Closing an energy window from both sides: 10 electrons in 8 orbitals of the anion C=C([O-])N=N with its N4–N5 bond stretched to 2.45 Å

The anion C₂H₃N₂O⁻ (SMILES C=C([O-])N=N, with its heavy atoms numbered from the left), with its N4–N5 bond stretched from 1.24 to 2.45 Å. It lies in the xy plane. Bond lengths in Å: C1–C2 1.37; C2–O 1.26. We keep 10 electrons in 8 localized RHF/6-31G orbitals, and freeze the other 28. Filled in the mean field: 1 = s(N5), 2 = p(N4), 3 = pz(O), 4 = πz(C1–C2), 5 = pz(N5). Empty: 6 = pz(N4), 7 = p(N5), 8 = πz*(C1–C2–O).

H = Σ h_pq E_pq + ½ Σ (pq|rs)(E_pq E_rs − δ_qr E_ps), where E_pq = a_p†a_q + b_p†b_q, and a and b annihilate up and down electrons. Our bounds are for this finite model, defined by these rounded integrals, with h_pq = h_qp, (pq|rs) = (qp|rs) = (rs|pq) and all others zero. Repulsion integrals under 5 were replaced by their mean field. All energies are in millihartree.
h11 = −3510, h22 = −2802, h33 = −2451, h44 = −2269, h55 = −3090, h66 = −2657, h77 = −3192, h88 = −2027, h12 = −37, h17 = 123, h27 = 95, h34 = −188, h35 = −1, h36 = 24, h38 = −30, h45 = −15, h46 = −223, h48 = 261, h56 = 24, h68 = −25
(11|11) = 747, (11|22) = 237, (11|33) = 147, (11|44) = 136, (11|55) = 634, (11|66) = 206, (11|77) = 644, (11|88) = 138, (22|22) = 629, (22|33) = 227, (22|44) = 284, (22|55) = 229, (22|66) = 575, (22|77) = 277, (22|88) = 267, (33|33) = 639, (33|44) = 276, (33|55) = 153, (33|66) = 233, (33|77) = 163, (33|88) = 395, (44|44) = 413, (44|55) = 136, (44|66) = 317, (44|77) = 151, (44|88) = 415, (55|55) = 660, (55|66) = 201, (55|77) = 606, (55|88) = 140, (66|66) = 654, (66|77) = 241, (66|88) = 294, (77|77) = 691, (77|88) = 153, (88|88) = 479
(12|12) = 5, (15|15) = 111, (17|17) = 110, (26|26) = 30, (27|27) = 38, (34|34) = 16, (38|38) = 91, (46|46) = 62, (48|48) = 106, (57|57) = 34, (68|68) = 18
(11|27) = −77, (11|34) = 6, (11|46) = 27, (11|48) = −16, (11|56) = −23, (11|68) = 7, (22|17) = −34, (22|27) = 87, (22|34) = 16, (22|36) = −9, (22|38) = −19, (22|45) = 5, (22|46) = 104, (22|48) = −38, (22|56) = 13, (22|68) = 24, (33|17) = −13, (33|27) = 13, (33|34) = 20, (33|38) = 137, (33|46) = −20, (33|48) = −65, (33|68) = 27, (44|17) = −13, (44|27) = 31, (44|38) = −60, (44|46) = −44, (44|48) = 7, (44|56) = 8, (44|68) = −5, (55|17) = −5, (55|27) = −71, (55|34) = 7, (55|38) = 5, (55|46) = 25, (55|48) = −17, (55|56) = −25, (55|68) = 7, (66|17) = −28, (66|27) = 84, (66|34) = 15, (66|36) = −11, (66|38) = −28, (66|45) = 5, (66|46) = 117, (66|48) = −35, (66|56) = 17, (66|68) = 26, (77|17) = −15, (77|27) = −76, (77|34) = 8, (77|46) = 33, (77|48) = −20, (77|56) = −20, (77|68) = 9, (88|17) = −13, (88|27) = 26, (88|34) = 19, (88|38) = −27, (88|46) = −54, (88|48) = −38, (88|56) = 6, (88|68) = 13
(12|17) = −21, (15|16) = −6, (15|57) = −5, (17|46) = −6, (24|26) = 10, (25|57) = −6, (26|67) = 7, (27|38) = −6, (27|46) = 18, (27|56) = 7, (34|36) = −6, (34|38) = −5, (34|46) = 5, (34|48) = −39, (34|68) = 15, (36|38) = 5, (36|48) = 14, (36|68) = −6, (38|46) = 14, (38|48) = −6, (38|68) = 5, (46|48) = −20, (46|68) = 11, (48|68) = −41

We want a narrow window on the energy E of the lowest singlet. Is the lower bound or the trial state more at fault? The variational 2-RDM (two-electron reduced density matrix) lower bound, or bootstrap, is a semidefinite program. Its unknowns are the one- and two-body moments (expectation values), and it minimizes ⟨H⟩ under conditions that the true state meets. The moments that it finds, the minimizer, need not be those of any state. They can be taken real, and averaged over spin rotations and the changes of orbitals' signs that leave H unchanged. We start with the sum rules ⟨N⟩ = 10, ⟨E_pq N⟩ = 10⟨E_pq⟩ and ⟨S²⟩ = 0, and with ⟨O†O⟩ ≥ 0 for every O that removes two electrons (the P condition), adds two (Q) or moves one (G). At each step we try further conditions, going on to larger ones, up to a limit, if none gains much. We shortlist them by their results, and from that list keep the cheapest that gains at least half as much as the best. We then try some larger trial states, and take the smallest that would gain more than that condition did. As if full CI were out of reach, we allow at most 999 coefficients.

For orbital 1, say, α1 = a1†a1, β1 = b1†b1, α1′ = 1 − α1, n1 = E11, q1 = n1 − 1, S1 is its spin, and z1 and s1 project on zero and single occupation. A configuration lists the number of electrons in each orbital. The upper bound comes from a cheap configuration-interaction (CI) trial state, here CI in the configurations 21221110, 22221100, 21221011, 21201112, 21021112, 21211210, 21222010, 21211012 and 12221110, at −15745.113. Its main configurations, with their weights rounded down, are 21221110 83.1%, 22221100 12.0%, 21221011 1.9%, 21201112 1.0%, 21222010 0.69%, 21021112 0.40%. We start from the minimizer's likeliest configuration, and add others, now and later, in order of their gains in perturbation theory. Numbers are computed in floating point unless they are called proved. Proved bounds are rounded outwards. Unproved energies and gains can be off by 1 in their last digit, as we round them so that they add up. Working uses the printed numbers, an expectation value given without working uses the unrounded moments, and a 0 may be a small number rounded.

Step 1. P, Q and G give −15786.344, which leaves a gap of 41.231. We show a few of the moments, rounded, in units of 10⁻⁴. We mostly pick ones that differ a lot from the trial state's, or that a test below depends on.
moment | meaning | trial state | minimizer
q2 | excess electrons in p(N4) | 1220 | 1895
s2 | p(N4) singly occupied | 8780 | 7991
q2q7 | excess electrons in p(N4) times excess electrons in p(N5) | −1200 | −1998
S2·S5 | spin correlation of p(N4) and pz(N5) | −4243 | −2747
S2·S7 | spin correlation of p(N4) and p(N5) | −4516 | −5257
S6·S7 | spin correlation of pz(N4) and p(N5) | −4115 | −2426
E72 | an electron from p(N4) to p(N5) | −3908 | −4172
Against the trial state, the minimizer changes the terms of H that move no electrons by +90.24. Among the others, it saves most on moving an electron from p(N4) to p(N5) (−27.72), then an electron from pz(N4) to πz*(C1–C2–O) (−20.81), then an electron from πz(C1–C2) to pz(N4) (−13.44).

Erdahl's T1 condition is ⟨O†O + OO†⟩ ≥ 0 for any sum O of products of three annihilators. The three-body terms cancel. T2 is like T1, but for products of a creator followed by two annihilators. The negative eigenvalues of the whole T1 matrix, over spin orbitals, add up to −9350 in those units, with most weight on products of the orbitals 257 (8%), 348 (8%), 468 (7%) and 567 (6%). Those of T2 add up to −42591, led by 5†27 (3%), 6†27 (3%), 2†27 (3%) and 7†27 (3%).

To find the numbered tests, we scan thousands of simple inequalities at the minimizer, and pick a few that it breaks, favouring short ones with a large estimated gain.

(1) W = 8 S2·S7 + 5 S2·S5 vanishes unless p(N4) has an unpaired electron. If only orbital 7 has one too, W ≥ −6, and if only 5 has, W ≥ −15/4. If both have, W is 13/4 in the quartet and −27/4 or ¼ in the doublets. So W ≥ −(27/4) s2.
⟨(27/4) s2 + 8 S2·S7 + 5 S2·S5⟩ = (27/4)(7991) + 8(−5257) + 5(−2747) ≈ −1852, which is impossible. The trial state gives 1925. Mixing in 1852/3777 ≈ 49% of the trial state would repair it, so alone it can close at most that much of the gap.

(2) X = q2 + q7, the electrons in p(N4) and p(N5) less 2, takes integer values, so X² ≥ X.
⟨X⟩ = ⟨q2 + q7⟩ = 1895 + (−1425) = 470
⟨X²⟩ = ⟨2 − s2 − s7 + 2 q2q7⟩ = 20000 − 7991 − 7881 + 2(−1998) = 132
⟨½X(X − 1)⟩ = ½(132) − ½(470) = −169, which is impossible. The trial state gives 0.

Braces limit O to some orbitals. Three sets in braces give the orbitals for each of O's three factors. Doublet or quartet limits O to that spin. We can ask that a few orbitals have a positive reduced density matrix, with only the electron numbers and spins that the other orbitals can complete. Its higher moments are new unknowns, shared with any other condition on those orbitals.
A condition's cost is its number of Lagrange multipliers: one for an equation or inequality, and r(r + 1)/2 for each spin block with r rows, which makes 6304 for P, Q and G. Its least eigenvalue is that of its matrix at the current minimizer, in the moments' units, with a row for each distinct product of operators. Its gain is the rise in the bound when we add it and solve again. A density matrix has a row for each allowed state. Higher moments are chosen to make the least eigenvalue as large as possible, even where kept conditions share them.
To search for good orbitals for a type of condition, we estimate the gains of many choices, solve with up to three of the most promising, and list the best. Other candidates may just take the orbitals of a numbered test. In all we solve with 11 conditions, and list 8.
condition | cost | least eigenvalue | gain
(1) alone | 1 | – | 0.202
density matrix of {2,7} | 15 | −21 | 0.286
(2) for every choice of orbitals | 28 | – | 0.286
T1 on {6,8}{3,4,6}{3,4,8} | 181 | −136 | 4.637
density matrices of {3,6,8}, {4,6,8} and {5,6,8} | 315 | −7.6 | 2.391
(1) for every choice of orbitals | 336 | – | 0.204
T1 on {2,3,4,6,8} | 875 | −136 | 5.503
quartet T2 on {3,4,5,6,8} | 1275 | −189 | 3.904
We keep T1 on {6,8}{3,4,6}{3,4,8}, and the gap falls to 36.594.

We can also lower the upper bound. The trial state has 16 coefficients, one for each spin-adapted configuration, and we try some with more.
trial state | coefficients | fall in energy
CI with a fixed number of electrons in each group of orbitals (2 in {1}, 2 in {2,7}, 2 in {3}, 2 in {4,8}, 2 in {5,6}) | 37 | −14.750
CI with no singly occupied orbital (DOCI) | 56 | −111.427
multireference CISD (up to two electrons moved from 21221110 or 22221100) | 422 | 22.762
CISDT (up to three electrons moved from 21221110) | 876 | 23.568
We move to multireference CISD (up to two electrons moved from 21221110 or 22221100), at −15767.875, and the gap falls to 13.832.

Step 2. The unit is now 10⁻³.
moment | meaning | trial state | minimizer
q2q7 | excess electrons in p(N4) times excess electrons in p(N5) | −160 | −191
S2·S5 | spin correlation of p(N4) and pz(N5) | −372 | −251
S2·S7 | spin correlation of p(N4) and p(N5) | −459 | −555
S6·S7 | spin correlation of pz(N4) and p(N5) | −344 | −230
E72 | an electron from p(N4) to p(N5) | −381 | −424

The negative eigenvalues of T1 add up to −821, led by 257 (11%), 267 (9%), 567 (8%) and 278 (4%). Those of T2 add up to −3994, led by 7†27 (3%), 5†27 (3%), 2†27 (3%) and 7†57 (3%).

(3) W = 3 S2·S7 − 5 S5·S7 vanishes unless p(N5) has an unpaired electron. If only orbital 2 has one too, W ≥ −9/4, and if only 5 has, W ≥ −5/4. If both have, W is −½ in the quartet and −3 or 4 in the doublets. So W ≥ −3 s7.
⟨3 s7 + 3 S2·S7 − 5 S5·S7⟩ = 3(801) + 3(−555) − 5(193) = −227, which is impossible. The trial state gives 117. So alone it can close at most 227/344 ≈ 66% of the gap.

(4) X = q2 + q5 + q7, the electrons in p(N4), pz(N5) and p(N5) less 3, takes integer values, so X² ≥ X.
⟨X⟩ = ⟨q2 + q5 + q7⟩ = 179 + 51 + (−151) = 79
⟨X²⟩ = ⟨3 − s2 − s5 − s7 + 2 q2q5 + 2 q2q7 + 2 q5q7⟩ = 3000 − 808 − 945 − 801 + 2(31) + 2(−191) + 2(−35) = 56
⟨½X(X − 1)⟩ = ½(56) − ½(79) = −11.5, which is impossible. The trial state gives 0.7.

We solve with 11 conditions, and list 8.
condition | cost | least eigenvalue | gain
(4) alone | 1 | – | 0.313
(3) alone | 1 | – | 0.256
(4) for every choice of orbitals | 56 | – | 0.313
density matrix of {2,5,7} | 105 | −3.9 | 2.105
T1 on {2,5,6,7} | 220 | −36 | 1.039
T1 on {2,3,4,6,8} | 875 | −6.9 | 0.866
quartet T2 on {3,4,6,7,8} | 1275 | −10 | 1.273
density matrices of {2,5,6,7} and {3,4,6,8} | 1804 | −1.2 | 6.670
We keep the density matrices of {2,5,6,7} and {3,4,6,8}, and the gap falls to 7.162.

trial state | coefficients | fall in energy
the same CI with 21202012, 20201122 and 22202002 added | 425 | 0.383
the same CI with 21202012, 20201122, 22202002, 21022012, 12201112, 21011212, 20211022 and 22022002 added | 432 | 0.680
CI with at most two singly occupied orbitals | 476 | −124.461
multireference CISD (up to two electrons moved from 21221110, 22221100 or 21221011) | 499 | 0.380
The condition gained more, so the trial state stays.

Step 3. The unit is now 10⁻⁴.
moment | meaning | trial state | minimizer
s5 | pz(N5) singly occupied | 9859 | 9664
S2·S4 | spin correlation of p(N4) and πz(C1–C2) | 28 | −88
E84² | a pair from πz(C1–C2) to πz*(C1–C2–O) | −2273 | −2601
E72E64 | electrons from p(N4) to p(N5) and from πz(C1–C2) to pz(N4) | −598 | −1646
E86E27 | electrons from pz(N4) to πz*(C1–C2–O) and from p(N5) to p(N4) | 998 | 2374
Against the trial state, the minimizer changes the terms of H that move no electrons by +14.07. Among the others, it saves most on moving two electrons from p(N4) and πz(C1–C2) to pz(N4) and p(N5) (−3.77), then a pair from πz(C1–C2) to πz*(C1–C2–O) (−3.48), then an electron from p(N4) to p(N5) (−1.97).

The negative eigenvalues of T1 add up to −5220, led by 248 (12%), 567 (11%), 667 (8%) and 478 (5%). Those of T2 add up to −23102, led by 6†25 (3%), 5†67 (3%), 7†48 (3%) and 2†56 (3%).

(5) This tests the amplitude for moving two electrons from pz(N4) and p(N5) to p(N4) and πz*(C1–C2–O) with the T2 operators u = b2†a5a6, v = b7†a5a8 and w = b7†a4a5, writing (u,v) for ⟨u†v + vu†⟩.
(u,u) = ⟨β2′α5α6 + β2α5′α6′⟩ = ⟨β2 − β2α5 − β2α6 + α5α6⟩ = 5812 − 4169 − 2073 + 605 = 175
(v,v) = ⟨α5β7′α8 + α5′β7α8′⟩ = ⟨β7 − α5β7 + α5α8 − β7α8⟩ = 4207 − 1480 + 261 − 364 = 2624
(w,w) = ⟨α4α5β7′ + α4′α5′β7⟩ = ⟨α5 − α4′α5 + α4′β7 − α5β7⟩ = 5155 − 270 + 176 − 1480 = 3581
(u,v) = ⟨−a8†b2†b7a6⟩ = −737
(u,w) = ⟨a6†b7†b2a4⟩ = −501
(v,w) = ⟨−a8†a4α5 + a8†a4β7⟩ = −(−355) + 119 = 474
For O = 9u + 2v + w, (O,O) = 81(175) + 4(2624) + 3581 + 36(−737) + 18(−501) + 4(474) = −5402, which is impossible. The trial state gives 12905.

We solve with 15 conditions, and list 9. From a long list like this one we also drop some at random, but never the best of all.
condition | cost | least eigenvalue | gain
(5) with any coefficients | 6 | −65 | 0.135
T2 on {2,7}†{5}{4,6,8} | 99 | −121 | 0.366
density matrix of {2,5,7} | 105 | 0.14 | 0.000
T1 on {2,6,7,8} | 220 | −144 | 0.475
quartet T2 on {2,6,7,8} | 300 | −69 | 0.153
T1 on {2,6}{2,4,7}{2,5,6,8} | 606 | −245 | 1.106
T1 on {2,4,5,6,7,8} | 2695 | −308 | 1.916
T1 on {2,5,7}{2,6,7,8}{2,3,4,5,6} | 3181 | −294 | 2.035
quartet T2 on {2,4,5,6,7,8} | 4095 | −215 | 1.288
The last addition has cut the gain of the density matrix of {2,5,7} from 2.105 to 0.000. We keep T1 on {2,6}{2,4,7}{2,5,6,8}, and the gap falls to 6.056.

trial state | coefficients | fall in energy
the same CI with 21202012, 20201122 and 22202002 added | 425 | 0.383
the same CI with 21202012, 20201122, 22202002, 21022012, 12201112, 21011212, 20211022 and 22022002 added | 432 | 0.680
multireference CISD (up to two electrons moved from 21221110, 22221100 or 21221011) | 499 | 0.380
CISDT (up to three electrons moved from 21221110) | 876 | 0.806
The condition gained more, so the trial state stays.

Step 4.
moment | meaning | trial state | minimizer
q5 | excess electrons in pz(N5) | 129 | 283
s5 | pz(N5) singly occupied | 9859 | 9696
S2·S5 | spin correlation of p(N4) and pz(N5) | −3715 | −3470
E84² | a pair from πz(C1–C2) to πz*(C1–C2–O) | −2273 | −2519
E72E64 | electrons from p(N4) to p(N5) and from πz(C1–C2) to pz(N4) | −598 | −1398

The negative eigenvalues of T1 add up to −2528, led by 478 (8%), 248 (6%), 567 (5%) and 255 (5%). Those of T2 add up to −13253, led by 6†25 (2%), 5†48 (2%), 7†25 (2%) and 2†27 (2%).

We solve with 8 conditions, and list 5.
condition | cost | least eigenvalue | gain
density matrices of {1,2,7}, {4,5,8}, {5,6,8} and {5,7,8} | 420 | −5.3 | 0.237
density matrix of {1,2,5,7} | 902 | −0.36 | 0.427
T1 on {2,5,7}{2,6,7,8}{2,3,4,5,6} | 3181 | −107 | 0.929
quartet T2 on {2,4,5,6,7,8} | 4095 | −112 | 0.522
T1 on {2,5,6,7,8}{2,4,5,6,7,8}{3,4,5,6,7,8} | 6195 | −116 | 1.154
We keep T1 on {2,5,7}{2,6,7,8}{2,3,4,5,6}, and the gap falls to 5.127.

trial state | coefficients | fall in energy
the same CI with 21202012, 20201122 and 22202002 added | 425 | 0.383
the same CI with 21202012, 20201122, 22202002, 21022012, 12201112, 21011212, 20211022 and 22022002 added | 432 | 0.680
multireference CISD (up to two electrons moved from 21221110, 22221100 or 21221011) | 499 | 0.380
CISDT (up to three electrons moved from 21221110) | 876 | 0.806
The condition gained more, so the trial state stays.

Step 5.
moment | meaning | trial state | minimizer
q5 | excess electrons in pz(N5) | 129 | 295
s5 | pz(N5) singly occupied | 9859 | 9679
z1 | s(N5) empty | 1 | 13
S1·S7 | spin correlation of s(N5) and p(N5) | −19 | −26
E72E64 | electrons from p(N4) to p(N5) and from πz(C1–C2) to pz(N4) | −598 | −1288
Against the trial state, the minimizer changes the terms of H that move no electrons by +10.89. Among the others, it saves most on moving two electrons from p(N4) and πz(C1–C2) to pz(N4) and p(N5) (−2.48), then a pair from πz(C1–C2) to πz*(C1–C2–O) (−2.06), then a pair from s(N5) to p(N5) (−1.76).

The negative eigenvalues of T1 add up to −568, led by 468 (8%), 466 (6%), 458 (5%) and 248 (5%). Those of T2 add up to −4838, led by 4†46 (4%), 6†48 (3%), 8†68 (2%) and 5†48 (2%).

(6) This tests the amplitude for moving an electron from p(N4) to p(N5) with the T2 operators u = b1†a1a7 and v = b1†a1a2.
(u,u) = ⟨α1β1′α7 + α1′β1α7′⟩ = ⟨α1′ − α1′β1′ − α1′α7 + β1′α7⟩ = 38 − 13 − 37 + 20 = 8
(v,v) = ⟨α1β1′α2 + α1′β1α2′⟩ = ⟨α1′ − α1′β1′ − α1′α2 + β1′α2⟩ = 38 − 13 − 35 + 25 = 15
(u,v) = ⟨−a7†a2α1′ + a7†a2β1′⟩ = −0 + (−14) = −14
For O = 3u + 2v, (O,O) = 9(8) + 4(15) + 12(−14) = −36, which is impossible. The trial state gives 20.5.

T2′ extends T2 by letting each of its two squares add its own single annihilators, on any of the same orbitals, to O.
We solve with 12 conditions, and list 9.
condition | cost | least eigenvalue | gain
density matrix of {1,2,7} | 105 | −0.38 | 0.060
density matrices of {1,2,4}, {1,2,5}, {1,2,7} and {1,2,8} | 420 | −0.40 | 0.160
T1 on {2,5,6,7,8}{2,4,5,6,7,8}{3,4,5,6,7,8} | 6195 | −46 | 0.225
T1 on {2,3,4,5,6,7,8} | 6958 | −47 | 0.255
T2 on {2,4,5,6,7,8}†{2,7}{2,4,5,6,8} | 8040 | −73 | 0.378
T1 on {2,6,7,8}{1,4,5,6,8}{1,2,3,4,5,6,8} | 10237 | −44 | 0.275
all of T1 | 15792 | −49 | 0.501
T2′ on {2,4,5,6,7,8}†{2,5,6,7}{1,2,4,6,7} | 23670 | −100 | 0.967
quartet T2 | 25200 | −72 | 0.777
We keep all of T1, and the gap falls to 4.626.

trial state | coefficients | fall in energy
the same CI with 21202012, 20201122 and 22202002 added | 425 | 0.383
the same CI with 21202012, 20201122, 22202002, 21022012, 12201112, 21011212, 20211022 and 22022002 added | 432 | 0.680
multireference CISD (up to two electrons moved from 21221110, 22221100 or 21221011) | 499 | 0.380
CISDT (up to three electrons moved from 21221110) | 876 | 0.806
We move to the same CI with 21202012, 20201122, 22202002, 21022012, 12201112, 21011212, 20211022 and 22022002 added, at −15768.555, and the gap falls to 3.946.

We stop here, at our limit of five steps.

These five additions cost 21564. Leaving out each addition in turn would lose 0.000, 3.806, 0.000, 0.000 and 0.501. So T1 on {2,5,7}{2,6,7,8}{2,3,4,5,6}, for one, could now be dropped. For comparison, with the last trial state, P, Q and G would leave 7.752 with all of T1 at a cost of 15792, or 2.173 with all of T2′ at a cost of 164856.

For the conditions that we kept, the Lagrange multipliers write H as a constant plus terms with nonnegative expectation values (a sum-of-squares certificate, too long to print). Rounding them and the trial state, checking in exact arithmetic and rounding the result outwards proves −15772.502 ≤ E ≤ −15768.554.
Evaluating the certificate in the trial state shows where the remaining gap is, rounded so as to add up: 0.424 in Q, 1.517 in G, 0.665 in the density matrices of {2,5,6,7} and {3,4,6,8} and 1.340 in all of T1. The other conditions have under 0.001 each. Full CI, which is affordable here, gives −15768.934, so 0.379 of the gap is the trial state's own error.